Sums of squares for the frustrated Ising chain in a tilted field

Each site n ∈ ℤ has a spin ½, with Pauli matrices Xₙ, Yₙ, Zₙ, and

H = Σₙ [XₙXₙ₊₁ + 0.5 XₙXₙ₊₂ − Zₙ − 0.25 Xₙ].

Bound the ground-state energy per site, e, by writing H as a constant plus squares.

Bounds are rounded outwards (lower ones down, upper ones up), but values after ≈ are rounded to the nearest. Gaps come from the printed numbers.

Term by term, e ≥ −2.75. Anticommuting terms do better: (X₁X₂ − Z₁)² = 2, which leaves −0.25X₁ and 0.5X₁X₃, so e ≥ −√2 − 0.25 − 0.5 ≥ −2.165.

A square A†A has a nonnegative mean, and a Pauli string's lies in [−1, 1]. Write ≃ for equality once summed over translates.
A = 1 − 10X₁ − 8iY₁ − 6X₂ − 4X₃ has A†A = 217 − 20X₁ − 160Z₁ − 12X₂ − 8X₃ + 120X₁X₂ + 48X₂X₃ + 80X₁X₃ ≃ 217 − 40X₁ − 160Z₁ + 168X₁X₂ + 80X₁X₃.
The summand of H is then ≃ (1/168) A†A − 31/24 − (1/84) X₁ − (1/21) Z₁ + (1/42) X₁X₃, so e ≥ −31/24 − 1/84 − 1/21 − 1/42 = −11/8 ≈ −1.3750.

A better choice:
B = 3 − 5Z₂ − 5iX₁Y₂ + 3Y₁Y₂ − 3iY₂X₃ has B†B = 77 − 30Z₁ − 30Z₂ + 50X₁X₂ + 18Y₁Y₂ + 30X₂X₃ + 30X₁X₃ ≃ 77 − 60Z₁ + 80X₁X₂ + 18Y₁Y₂ + 30X₁X₃.
C = 5 − X₂ − 4Z₂ − Y₁Y₂ + 2X₂X₃ + 2X₂X₄ has C†C = 51 − 10X₂ − 40Z₂ − 4X₃ − 4X₄ − 10Y₁Y₂ + 20X₂X₃ + 8X₃X₄ + 20X₂X₄ ≃ 51 − 18X₁ − 40Z₁ + 28X₁X₂ − 10Y₁Y₂ + 20X₁X₃.
The summand of H is then ≃ (1/132) B†B + (3/220) C†C − 211/165 − (1/220) X₁ + (2/165) X₁X₂, so e ≥ −211/165 − 1/220 − 2/165 = −57/44 ≈ −1.2955.

A better choice:
D = 9 − 2X₂ − 2iY₂ − 6Z₂ + 6iX₁Y₂ − 8Y₁Y₂ + 3X₂X₃ + iY₂X₃ + 5X₂X₄ has D†D = 260 − 24X₁ − 96Z₁ − 12X₂ − 122Z₂ − 16X₃ − 20X₄ − 72X₁X₂ + 24X₁Z₂ − 144Y₁Y₂ + 42X₂X₃ + 16Z₂X₃ + 30X₃X₄ + 12X₁X₃ + 90X₂X₄ + 20Z₂X₄ − 36X₁Z₂X₃ − 10Z₂X₃X₄ − 60X₁Z₂X₄ ≃ 260 − 72X₁ − 218Z₁ + 24X₁Z₂ − 144Y₁Y₂ + 16Z₁X₂ + 102X₁X₃ + 20Z₁X₃ − 36X₁Z₂X₃ − 10Z₁X₂X₃ − 60X₁Z₂X₄.
E = 9 + iY₂ − 7Z₂ − 3Z₃ − 3iX₁Y₂ + 4X₂X₃ − 5iY₂X₃ + 4Y₂Y₃ + 2X₃X₄ + 3X₂X₄ has E†E = 219 − 6X₁ − 14X₂ − 86Z₂ − 10X₃ − 94Z₃ + 42X₁X₂ + 154X₂X₃ + 42Y₂Y₃ − 8Z₂X₃ + 10Z₂Z₃ + 60X₃X₄ + 30X₁X₃ + 70X₂X₄ − 6Z₂X₄ + 24X₁Z₂X₃ − 18X₂Z₃X₄ + 2Z₂X₃X₄ + 18X₁Z₂X₄ ≃ 219 − 30X₁ − 180Z₁ + 256X₁X₂ + 42Y₁Y₂ − 8Z₁X₂ + 10Z₁Z₂ + 100X₁X₃ − 6Z₁X₃ + 6X₁Z₂X₃ + 2Z₁X₂X₃ + 18X₁Z₂X₄.
F = 2 − 2X₂ − iY₂ − 3Z₂ + Z₃ − iX₁Y₂ + 2X₂X₃ + Y₂Y₃ + X₂X₄ has F†F = 26 + 2X₁ − 2X₂ − 16Z₂ − 8X₃ + 4Z₃ − 4X₄ + 6X₁X₂ − 4X₁Z₂ + 8X₂X₃ − 4X₂Z₃ + 4Y₂Y₃ + 4Z₂X₃ − 10Z₂Z₃ + 4X₃X₄ + 4X₂X₄ + 2Z₂X₄ + 4X₁Z₂X₃ + 2X₂Z₃X₄ + 2X₁Z₂X₄ ≃ 26 − 12X₁ − 12Z₁ + 18X₁X₂ − 8X₁Z₂ + 4Y₁Y₂ + 4Z₁X₂ − 10Z₁Z₂ + 4X₁X₃ + 2Z₁X₃ + 6X₁Z₂X₃ + 2X₁Z₂X₄.
The summand of H is then ≃ 0.00118 D†D + 0.00366 E†E + 0.0035 F†F − 1.19934 − 0.01324 X₁ − 0.04196 Z₁ + 0.00004 X₁X₂ − 0.00032 X₁Z₂ + 0.0022 Y₁Y₂ − 0.0036 Z₁X₂ − 0.0016 Z₁Z₂ − 0.00036 X₁X₃ − 0.00864 Z₁X₃ − 0.00048 X₁Z₂X₃ + 0.00448 Z₁X₂X₃ − 0.00208 X₁Z₂X₄, so e ≥ −1.27834, after subtracting the sizes of the leftover strings.

Matrix-product states of bond dimension χ give e ≤ −1.191 (χ = 2) and −1.2047 (χ = 4 to 32). From its unrounded means, the best has ⟨D†D⟩ = 16.3, ⟨E†E⟩ = 2.84 and ⟨F†F⟩ = 1.42. With their weights these contribute 0.0192 + 0.0104 + 0.0050 = 0.0346 to its excess of about 0.0736 over −1.27834, and the leftover strings the rest. The best product state found has −1.0707, which puts the correlation energy at about 0.1340. Gaps to −1.2047 below are fractions of that.

A semidefinite program finds the best squares built from all strings, of limited length, in a window of sites, with leftover terms of H bounded by their size:

most factors | most sites spanned | window | strings | e ≥ | gap | time
1 | 1 | 4 | 13 | −1.247 | 32% | 0.02 s
1 | 1 | 12 | 37 | −1.225 | 15% | 0.04 s
2 | 2 | 4 | 40 | −1.231 | 20% | 0.04 s
2 | 2 | 10 | 112 | −1.2112 | 4.9% | 0.4 s
2 | 3 | 6 | 100 | −1.2130 | 6.2% | 0.3 s
3 | 3 | 4 | 112 | −1.222 | 13% | 0.2 s
3 | 3 | 6 | 208 | −1.2129 | 6.1% | 2 s
2 | 3 | 10 | 184 | −1.2058 | 0.82% | 3 s

So −1.2058 ≤ e ≤ −1.2047. The lower bound comes from the row (2, 3, 10), by a separate certificate that is not printed. The row (2, 2, 10) falls from −1.2112 to −1.241 when the squares may not use Yₙ anywhere, −1.239 without Xₙ, −1.2122 without ZₙYₙ₊₁, −1.2122 without YₙZₙ₊₁, −1.2121 without the identity, −1.2115 without ZₙXₙ₊₁ and −1.2115 without XₙZₙ₊₁. Strings that it uses less were not tested.

uncertified mean | best row's optimum | trial state
XₙXₙ₊₁ | −0.274 | −0.274
XₙXₙ₊₂ | −0.101 | −0.092
Zₙ | 0.868 | 0.871
Xₙ | 0.054 | 0.054
XₙZₙ₊₁ | 0.058 | 0.059
YₙYₙ₊₁ | 0.318 | 0.320
ZₙXₙ₊₁ | 0.058 | 0.059
ZₙZₙ₊₁ | 0.844 | 0.851
ZₙXₙ₊₂ | 0.047 | 0.047